Certifying the spin gap of a C₁₀H₈ cation with one square and one heptagon in the Hubbard model

The neutral parent is C₁₀H₈, with the SMILES C=C1C=CC2=CC=C2C=C1. Its 10 carbons, numbered in that order, have one π orbital each, and the 11 bonds are 1–2–…–10, 2–10 and 5–8. The Hamiltonian is H = −t Σ hᵢⱼ + U Σ nᵢ↑nᵢ↓, where hᵢⱼ = Σσ (c†ᵢσ cⱼσ + h.c.) hops along a bond. Here t = 1 and U = 1, so energies are in units of t.

For nine π electrons in this finite lattice model, E(S) is the lowest energy with total spin S. Which spin lies lowest, and by how much?

Bounds are rounded outwards (lower ones down, upper ones up). Gaps and percentages come from the rounded numbers.

The Hückel levels are −2.359, −1.816, −1.303, −0.677, 0 (twice), 0.871, 1, 1.980 and 2.303, so nine free electrons leave an open shell, with one in the two orbitals at 0. That level is spanned by |1⟩ − |3⟩ + |5⟩ − |7⟩ and |1⟩ − |6⟩ + |8⟩ − |10⟩. The table has the first four of the five possible spins.

S | multiplets | free electrons | E(S) ≤ (Lanczos vector)
1/2 | 27,720 | −12.31 | −10.506
3/2 | 19,800 | −11.63 | −10.015
5/2 | 4,950 | −9.46 | −8.174
7/2 | 440 | −6.64 | −5.901

The trial states suggest Δ = E(3/2) − E(1/2) ≈ 0.491, but a positive lower bound on Δ needs a lower bound on E(3/2) above −10.506. We minimize ⟨H⟩ over moments for which ⟨A†B⟩ is a positive semidefinite matrix, and verify the dual solution in interval arithmetic. The sector enters as ⟨A†Z⟩ = 0 for Z = Σnᵢ − 9 and the total Sᶻ − S and S⁺, which annihilate a multiplet's top state. Moments are averaged over the symmetry (3↔10, 4↔9, 5↔8, 6↔7). Rung 0 draws A and B from 1, cᵢσ, nᵢ, nᵢ↑nᵢ↓, cᵢ↑cᵢ↓ and the spins Sᵢ, and each later rung adds a family, all together with adjoints, spin-rotated images and i ↔ j.

rung | added | moments | seconds | E(1/2) ≥ | E(3/2) ≥ | Δ ≥ | Δ ≤
0 | – | 331 and 331 | 0.3 | −12.309 | −11.632 | −1.126 | 2.294
1 | nᵢ↓cᵢ↑ on the 10 atoms | 473 and 473 | 0.5 | −10.792 | −10.155 | 0.351 | 0.777
2 | Sᶻᵢcⱼ↑ + S⁻ᵢcⱼ↓ on the 11 bonds | 1061 and 1061 | 2.4 | −10.658 | −10.086 | 0.420 | 0.643
3 | Sᶻᵢcₖ↑ + S⁻ᵢcₖ↓ on the 13 pairs i, k two bonds apart | 2306 and 2306 | 17 | −10.596 | −10.068 | 0.438 | 0.581
4 | c†ⱼ↓cᵢ↑cᵢ↓ on the 11 bonds | 3594 and 3594 | 46 | −10.589 | −10.059 | 0.447 | 0.574
5 | c†ᵢσ cⱼσ′ and cᵢσ cⱼσ′ on the 11 bonds | 4271 and 4271 | 75 | −10.580 | −10.048 | 0.458 | 0.565

Rung 1 is the first to prove Δ > 0, and the last bracket is 22% as wide as the expected gap. For the other spins, rung 0 without the condition on S⁺ gives E(S) ≥ −9.453 for all S ≥ 5/2. So the ground state is a doublet, and these bounds put every other spin at least 0.458 higher. The differences of each rung's two lower bounds, 0.637, 0.572, 0.528, 0.530 and 0.532 from rung 1 on, are only estimates. At rung 2, a rotation-invariant mixture with only ⟨S²⟩ ≥ 15/4 has 537 moments and gives E(3/2) ≥ −10.705, a loss of 0.619. Keeping Sᶻ = 3/2 but dropping the condition on S⁺ gives −10.086, with no loss at these digits.

Some uncertified moments at rung 5, beside the symmetry-averaged trial states', are:

moment | S = 1/2, optimum | S = 1/2, trial | S = 3/2, optimum | S = 3/2, trial
⟨Sᶻ₁⟩ | 0.158 | 0.260 | 0.333 | 0.335
⟨Sᶻ₂⟩ | −0.009 | −0.022 | 0.022 | 0.020
⟨Sᶻ₃⟩ | 0.062 | 0.057 | 0.140 | 0.139
⟨Sᶻ₄⟩ | −0.003 | −0.013 | 0.060 | 0.056
⟨Sᶻ₅⟩ | 0.056 | 0.047 | 0.135 | 0.135
⟨Sᶻ₆⟩ | 0.061 | 0.040 | 0.238 | 0.242
⟨h₁₂⟩ | 1.311 | 1.288 | 1.058 | 1.061
⟨h₂₃⟩ | 0.977 | 0.989 | 1.049 | 1.049
⟨h₃₄⟩ | 1.329 | 1.327 | 1.250 | 1.261
⟨h₄₅⟩ | 1.215 | 1.233 | 1.124 | 1.128
⟨h₅₆⟩ | 0.765 | 0.536 | 1.003 | 1.008
⟨h₅₈⟩ | 0.853 | 1.052 | 0.687 | 0.683
⟨h₆₇⟩ | 1.349 | 1.613 | 0.868 | 0.858
electrons per orbital at −1.303 | 1.979 | 1.983 | 1.969 | 1.983
electrons per orbital at −0.677 | 1.893 | 1.948 | 1.013 | 0.998
electrons per orbital at 0.000 | 0.554 | 0.518 | 0.990 | 0.996
electrons per orbital at 0.871 | 0.017 | 0.020 | 0.028 | 0.016
electrons per orbital at 1.000 | 0.013 | 0.019 | 0.021 | 0.015

For other values of U the first rungs give these lower bounds on Δ.

U | E(1/2) ≤ | E(3/2) ≤ | difference | rung 1 | rung 2 | rung 3
2 | −9.065 | −8.673 | 0.392 | −0.060 | 0.177 | 0.226
4 | −7.064 | −6.743 | 0.321 | −0.743 | −0.193 | −0.094
8 | −5.080 | −4.841 | 0.239 | −1.403 | −0.561 | −0.402
16 | −3.718 | −3.606 | 0.112 | −1.759 | −0.767 | −0.570